Interstitial ordering on the fcc lattice, with V₁, V₃, W₁ and W₂

The infinite fcc lattice consists of the integer points (x, y, z) with x + y + z even, with metric R² = x² + y² + z². Each site has an occupation n = 0 or 1, and H = Σ V nᵢnⱼ + Σ W nᵢnⱼnₖ, counting each pair once, with couplings labelled by symmetry class. The particles model guest atoms in the octahedral holes of an fcc host, ignoring any lower symmetry of the host. W₁ acts on every image of the equilateral triangle (0,0,0), (1,1,0), (1,0,1) (8 per site). W₂ acts on every image of the right triangle (0,0,0), (2,0,0), (1,1,0) (12 per site).

class | R² | example | pairs per site
1 | 2 | (0,0,0) to (1,1,0) | 6
3 | 6 | (0,0,0) to (2,1,1) | 12

Bound the least energy per site E₀ at each filling θ from 0 to 1/2, for (V₁, V₃, W₁, W₂) = (5, 1, 1, 1).

With spatial averages θ = ⟨n⟩, P = ⟨nᵢnⱼ⟩ and T = ⟨nᵢnⱼnₖ⟩, the energy per site is E = 6V₁P₁ + 12V₃P₃ + 8W₁T₁ + 12W₂T₂. An inequality that holds in every state of a small cluster can be averaged over all the cluster's symmetry images. That makes it a linear constraint on these moments in any configuration, periodic or not. Below, a, b, c, … are the values on a cluster's sites, in order, and brackets give the classes of their pairs. Coexisting domains of two structures attain the chord between their points (θ, E). Kanamori's method proves a chord to be E₀ by writing E minus the chord as a sum of nonnegative terms.

For (5, 1, 1, 1), E = 30P₁ + 12P₃ + 8T₁ + 12T₂. A search of periodic cells suggests these structures, with moments (θ, P₁, P₃, T₁, T₂):
I: the empty lattice; (0, 0, 0, 0, 0); E = 0
II: particles only at (0,0,0), with periods (2,0,0), (0,2,0), (0,0,2) (4-site cell); (1/4, 0, 0, 0, 0); E = 0
III: particles only at (0,0,0), (1,1,0), (1,1,2), with periods (2,2,0), (2,0,2), (0,2,2) (8-site cell); (3/8, 1/12, 1/12, 0, 1/24); E = 4
IV: particles only where y ≡ 0 mod 2 (2-site cell); (1/2, 1/6, 1/6, 0, 1/6); E = 9

Chord I–II is exact, as E = 30P₁ + 12P₃ + 8T₁ + 12T₂ ≥ 0.
On the tetrahedron a (0,−1,−1), b (2,0,0), c (1,1,0), d (1,0,1) [bc, bd, cd in class 1; ab, ac, ad in 3], the integer N = a+b+c+d has ⟨N⟩ = 4θ and ⟨N²⟩ = 4θ + 6P₁ + 6P₃, so (N−1)(N−2) ≥ 0 gives L₁ = 1 − 4θ + 3P₁ + 3P₃ ≥ 0.
On the 6-site cluster a (1,−1,0), b (0,0,0), c (2,0,0), d (1,1,0), e (1,0,1), f (0,1,1), add these lines, whose means follow the arrows:
  −(a + b + c + d) − 2(e + f) → −8θ
  2ef + ae + be + bf + ce + de + df → 8P₁
  af + cf → 2P₃
  −(bef + def) → −2T₁
  abc + abd + acd + bcd → 4T₂
Over 2⁶ states the least sum is −2, so L₂ = 1 − 4θ + 4P₁ + P₃ − T₁ + 2T₂ ≥ 0.
Chord II–III is exact, as E − (32θ − 8) = 2L₁ + 6L₂ + 14T₁ ≥ 0.
On the regular tetrahedron a (0,0,0), b (1,1,0), c (1,0,1), d (0,1,1), add:
  −4(a + b + c + d) → −16θ
  4(ab + ac + ad + bc + bd + cd) → 24P₁
  −3(abc + abd + acd + bcd) → −12T₁
Over 2⁴ states the least sum is −4, so L₃ = 1 − 4θ + 6P₁ − 3T₁ ≥ 0.
On a (1,0,−1), b (1,−1,0), c (0,0,0), d (2,0,0), e (1,1,0), f (0,−1,1), g (1,0,1), k (0,1,1), add:
  −3(b + e + f + k) − 4(a + d) → −20θ
  2ad + ab + ae + bd + bf + de + ek − (cf + ck + fg + gk) − 4cg → 0, in class 1
  2(af + ak + bk + df + dk + ef) → 12P₃
  3(cfg + cgk) + 2(bcg + ceg) + abd + ade + bcf + bfg + cek + egk → 16T₁
  2(abe + acg + bde + cdg + cfk + fgk) → 12T₂
Over 2⁸ states the least sum is −6, so L₄ = 3 − 10θ + 6P₃ + 8T₁ + 6T₂ ≥ 0.
Chord III–IV is exact, as E − (40θ − 11) = 5L₃ + 2L₄ + 7T₁ ≥ 0.

So at chemical potential μ the ground state has θ = 1/4 for 0 < μ < 32 and θ = 3/8 for 32 < μ < 40. A linear program at fixed θ also bounds E₀, starting from the range that the one-site moment leaves each term alone (Fréchet's inequalities). The table gives its bound at the θ of II, III and IV as larger clusters are admitted, and the worst gap there, relative to the 4 by which IV beats a random arrangement with the same θ, which has E = 13.

θ | 1/4 | 3/8 | 1/2 | gap
each term alone (Fréchet) | 0 | 0 | 0 | 225%
plus L on ≤ 4 sites | 0 | 7/2 | 7 | 50%
plus L on ≤ 6 sites | 0 | 4 | 8 | 25%
plus L on ≤ 8 sites | 0 | 4 | 9 | 0

The searches whose results were kept took 0.3 s, with candidate clusters and inequalities already listed.